The spin of six strongly repelling electrons on a seven-site cluster with 12 bonds

The seven sites have one orbital each, and the 12 bonds are 1–2–3–4–5–6, 1–6, 2–5, 2–6, 3–5, 3–6, 3–7 and 5–7. The Hamiltonian is H = −t Σ hᵢⱼ + U Σ nᵢ↑nᵢ↓, where hᵢⱼ = Σσ (c†ᵢσ cⱼσ + h.c.) hops along a bond. Here t = 1, so energies are in units of t.

This finite Hubbard model holds six electrons, and E(S) is its lowest energy with total spin S. Which spin does the ground state have at large U, and from which U on can that be proved?

Each U that suffices for the proof is rounded up, as are bounds marked ≤. Ratios come from the printed numbers.

The one-electron levels are −3.805518, −1.248485, 0, 0.722064, 1 (twice) and 2.331939. The fully polarized state fills the lowest six, for an energy of −2.3319 at any U. There is one hole, and the product of the matrix elements −t is negative around the loop through sites 1, 2 and 6, so Nagaoka's sign condition fails. Let T be the hopping, P project on states with no doubly occupied site, and Q = 1 − P. At U = ∞ only PTP is left.

S | multiplets in P | in Q | lowest of T | lowest of PTP
0 | 35 | 455 | −10.1080 | −2.6996
1 | 63 | 525 | −9.3859 | −2.7899
2 | 35 | 105 | −7.1375 | −2.7423
3 | 7 | 0 | −2.3319 | −2.3319

The triplet wins at U = ∞, and since that state feels no repulsion, its energy E* ≈ −2.7899 is an upper bound at every U. For another spin, let γ be the height of PTP above E*, and κ the depth of T below E*, so that Q(H − E*)Q ≥ U − κ. With B = QTP, the Schur complement shows that this spin lies above E* once U > κ + ‖B(PTP − E*)⁻¹B†‖, and more crudely once U > κ + ‖B‖²/γ. For S = 2 the crude value is about 4.3476 + 17.34/0.0476. Keeping all of QHQ gives the exact U at which the spin passes E*. Each value is rounded up and verified (0.2 s in all), and covers every larger U. S = 3 has no states in Q, and stays above E*.

S | κ | γ | ‖B‖² | U that suffices: crude | with the resolvent | with all of QHQ
0 | 7.3181 | 0.0903 | 25.07 | 285 | 234 | 225
2 | 4.3476 | 0.0476 | 17.34 | 369 | 349 | 343

So the ground state is a triplet for every U ≥ 343. The crude test asks for 1.08 times that, and the resolvent for 1.02 times. The triplet's own energy is lower at finite U, and an upper bound found at one U holds for all smaller U. Using it in place of E* extends the proof a step at a time.

from U | E(1) ≤ | first other spin to reach it | proved down to U
343 | −2.8507 | 2 | 151
151 | −2.9274 | 0 | 88.3
88.3 | −3.0238 | 0 | 61.7
61.7 | −3.1225 | 0 | 47
47 | −3.2236 | 0 | 37.6
37.6 | −3.3280 | 0 | 31.1
31.1 | −3.4353 | 0 | 26.3
26.3 | −3.5464 | 0 | 22.7

Together these prove S = 1 for all U ≥ 22.7, where we stop. Uncertified values of E(S) − E*, for the spins that depend on U, are:

U | S = 0 | S = 1 | S = 2
10 | −1.685 | −1.791 | −1.357
20 | −0.857 | −0.976 | −0.721
50 | −0.307 | −0.408 | −0.273
100 | −0.111 | −0.207 | −0.114
200 | −0.011 | −0.104 | −0.034
500 | 0.050 | −0.042 | 0.015
1000 | 0.070 | −0.021 | 0.031

Other electron numbers N < 7 go the same way.

N | E* | other S | κ | γ | ‖B‖² | U with the resolvent | with all of QHQ
2 | −6.0532 (S = 0) | 1 | −0.9992 | 0.9992 | 0.00 | 0 | 0
3 | −6.4653 (S = 1/2) | 3/2 | −1.4113 | 1.4113 | 0.00 | 0 | 0
4 | −6.2423 (S = 0) | 1 | 2.6172 | 0.2020 | 18.11 | 81.8 | 75.2
4 | the same | 2 | −1.9104 | 1.9104 | 0.00 | 0 | 0
5 | −5.0823 (S = 1/2) | 3/2 | 3.0552 | 0.2831 | 18.13 | 63.5 | 57.3
5 | the same | 5/2 | −1.7504 | 1.7504 | 0.00 | 0 | 0